Weighted cluster bounds for the spinless t–V model on the simple cubic lattice at n = 1/2

Spinless fermions move on an infinite three-dimensional lattice. The bond vectors, in the lattice basis, are (1,0,0), (0,1,0), (0,0,1). Each site has six bonds.

  H = Σ_bonds [−t T_ij + V q_i q_j],

with T_ij = c†_i c_j + h.c. and q_i = n_i − ½. Here t = 1 and V = 3. There are n = 1/2 fermions per site, and e is the ground-state energy per site. How well do clusters of 2 to 14 sites bound e from below?

Bounds are rounded outwards (lower ones down, upper ones up), and a tiny safety margin can shift even round values. Unless stated otherwise, gaps and percentages come from the printed numbers.

Single bonds. First write H as a sum of two-site operators h.
  3 per cell: h = −T_12 + 3 q_1 q_2. With N = 0 to 2 fermions the lowest levels are 0.75, −1.75 and 0.75.
The minima add, so e ≥ 3 × (−1.75) = −5.2500.

Upper bounds come from trial states. Uncorrelated sites, filled at random, have energy 0. A Hartree–Fock state in a doubled cell (densities that differ by up to 0.95 on equivalent sites) gives e ≤ −2.4409. Separate rods holding 13/18 of the bonds, in matrix-product states of bond dimension 50, give e ≤ −1.8278. A gap is the distance from a lower bound to −2.4409, relative to the energy 2.4409 gained over the uncorrelated sites.

Anderson's clusters. Averaging a ground state over the lattice's symmetries keeps its energy and gives equivalent terms equal means. So if a cluster operator h has the same total coefficient, for each type of term, as one cell of H, then e = ⟨h⟩, which is at least the lowest level λ of h over all sectors of particle number. Particle–hole symmetry makes a chemical potential unnecessary. A cluster's means refer to the lowest state of h, or to a mixture if there are several. The table gives the lower bound on e when each total is shared equally, and when the shares are optimized. Sites are named by position, so 100 is the site at (1,0,0).
row | sites | shape | bonds | largest sector | equal weights | optimized | gap | seconds
(a) | 000 001 010 | path | 2 | 3 | −3.5262 | −3.5262 | 44% | <0.1
(b) | 000 001 010 011 | 4-ring | 4 | 6 | −3.0001 | −3.0001 | 23% | <0.1
(c) | 000 001 010 100 | star | 3 | 6 | −3.0413 | −3.0413 | 25% | <0.1
(d) | 000 001 010 011 100 | 4-ring, one dangling site | 5 | 10 | −2.9744 | −2.8627 | 17% | <0.1
(e) | 001 010 011 012 021 | star | 4 | 10 | −2.8203 | −2.8203 | 16% | <0.1
(f) | 000 001 010 011 100 101 | two 4-rings | 7 | 20 | −2.9469 | −2.7834 | 14% | <0.1
(g) | 001 010 011 012 021 111 | star | 5 | 20 | −2.6950 | −2.6950 | 10% | <0.1
(h) | 000 001 010 011 100 101 110 | three 4-rings | 9 | 35 | −2.7911 | −2.7349 | 12% | <0.1
(i) | 011 101 110 111 112 121 211 | star | 6 | 35 | −2.6146 | −2.6146 | 7.1% | <0.1
(j) | 000 001 010 011 100 101 110 111 | six 4-rings | 12 | 70 | −2.7278 | −2.7278 | 12% | <0.1
(k) | 011 012 101 110 111 112 121 211 | 4-ring, four dangling sites | 8 | 70 | −2.7212 | −2.5740 | 5.5% | 0.1
(l) | 000 001 002 010 011 100 101 110 111 | six 4-rings, one dangling site | 13 | 126 | −2.6941 | −2.6466 | 8.4% | 0.2
(m) | 010 011 012 101 110 111 112 121 211 | two 4-rings, three dangling sites | 10 | 126 | −2.7491 | −2.5517 | 4.5% | 0.3
(n) | 000 001 002 010 011 012 100 101 110 111 | seven 4-rings | 15 | 252 | −2.7048 | −2.6053 | 6.7% | 0.4
(o) | 010 011 012 021 101 110 111 112 121 211 | three 4-rings, two dangling sites | 12 | 252 | −2.7558 | −2.5236 | 3.4% | 0.5
(p) | 000 001 002 010 011 012 100 101 102 110 111 112 | eleven 4-rings | 20 | 924 | −2.6371 | −2.5761 | 5.5% | 0.6
(q) | 011 012 101 102 110 111 112 113 121 122 211 212 | four 4-rings, two dangling sites | 15 | 924 | −2.7435 | −2.4708 | 1.2% | 0.9
(r) | 000 001 002 010 011 012 021 100 101 102 110 111 112 121 | twelve 4-rings | 23 | 3432 | −2.6413 | −2.5155 | 3.1% | 6
(s) | 010 011 012 021 101 110 111 112 120 121 122 131 211 221 | six 4-rings, two dangling sites | 19 | 3432 | −2.6760 | −2.4675 | 1.1% | 17
With equal weights (f), (h), (j), (k), (l), (m), (n), (o), (p), (q), (r) and (s) each lose to some smaller cluster. Optimized, (k) with 8 sites beats every equal-weight row. At equal size, optimized (e) beats (d), (g) beats (f), (i) beats (h), (k) beats (j), (m) beats (l), (o) beats (n), (q) beats (p) and (s) beats (r) despite having fewer bonds.

Number the sites as listed, from 1. Row (d) has bonds 12 13 15 24 34. Its optimized weights round to
  h = −1.17(T_12 + T_13)/2 − 0.78 T_15 − 1.05(T_24 + T_34)/2 + 8.63(q_1 q_2 + q_1 q_3)/2 − 0.33 q_1 q_5 + 0.7(q_2 q_4 + q_3 q_4)/2.
With 0, 1, 2, … fermions the lowest levels are about 2.25, −2.35, −2.863, −2.863, −2.35, 2.25. The proved minimum gives e ≥ −2.8632. A separate certificate, not shown, has less rounded coefficients, and its own minimum over all particle numbers gives −2.8627.

Row (f) has bonds 12 13 15 24 26 34 56. Its optimized weights round to
  h = −0.88 T_12 − 1.23(T_13 + T_15 + T_24 + T_26)/4 − 0.89(T_34 + T_56)/2 + 2.69 q_1 q_2 + 8.88(q_1 q_3 + q_1 q_5 + q_2 q_4 + q_2 q_6)/4 − 2.57(q_3 q_4 + q_5 q_6)/2.
The levels are about 2.25, −2.25, −2.70, −2.784, −2.70, −2.25, 2.25. The proved minimum gives e ≥ −2.7842. A separate certificate with less rounded coefficients gives −2.7834.

Row (m) has bonds 12 15 23 26 37 46 56 67 68 69. In its certificate, h is the sum over rows of the coefficient times the average of the operators.
operators | equal share | mean at equal shares (uncertified) | optimized coefficient, rounded
T_ij, total −3:
  T_12, T_23 | 1/5 | 0.36 | −0.3
  T_15, T_37 | 1/5 | 0.54 | −0.31
  T_26 | 1/10 | 0.13 | −0.35
  T_46, T_68, T_69 | 3/10 | 0.26 | −1.41
  T_56, T_67 | 1/5 | 0.18 | −0.63
q_i q_j, total 9:
  q_1 q_2, q_2 q_3 | 1/5 | −0.19 | 1.79
  q_1 q_5, q_3 q_7 | 1/5 | −0.22 | −1.72
  q_2 q_6 | 1/10 | −0.18 | 4.2
  q_4 q_6, q_6 q_8, q_6 q_9 | 3/10 | −0.22 | 0.17
  q_5 q_6, q_6 q_7 | 1/5 | −0.18 | 4.56
The levels are about 2.25, −2.48, −2.551, −2.552, −2.528, −2.528, −2.552, −2.551, −2.48, 2.25. The proved minimum gives e ≥ −2.5518. A separate certificate with less rounded coefficients gives −2.5517. Equal weights let ⟨T_15⟩ exceed ⟨T_26⟩ by 0.41, and the optimum brings both to about 0.20.

Reweighting (m) gains 0.1974, or 64% of its gap at equal weights. By the unrounded bounds of separate runs, reweighting only q_i q_j gives 73% of that gain and only T_ij gives 46%.

The gap 0.1108 of (m) splits among the terms of H by the difference of their uncertified means:
term | coefficient per site | mean in the bound | in the best trial state | part of the gap
T_ij | −3 | 0.2001 | 0.1224 | 0.233
q_i q_j | 9 | −0.2168 | −0.2304 | −0.122

Result: −2.4675 ≤ e ≤ −2.4409, a gap of 1.1%. The lower bound comes from row (s), by a separate certificate that is not shown.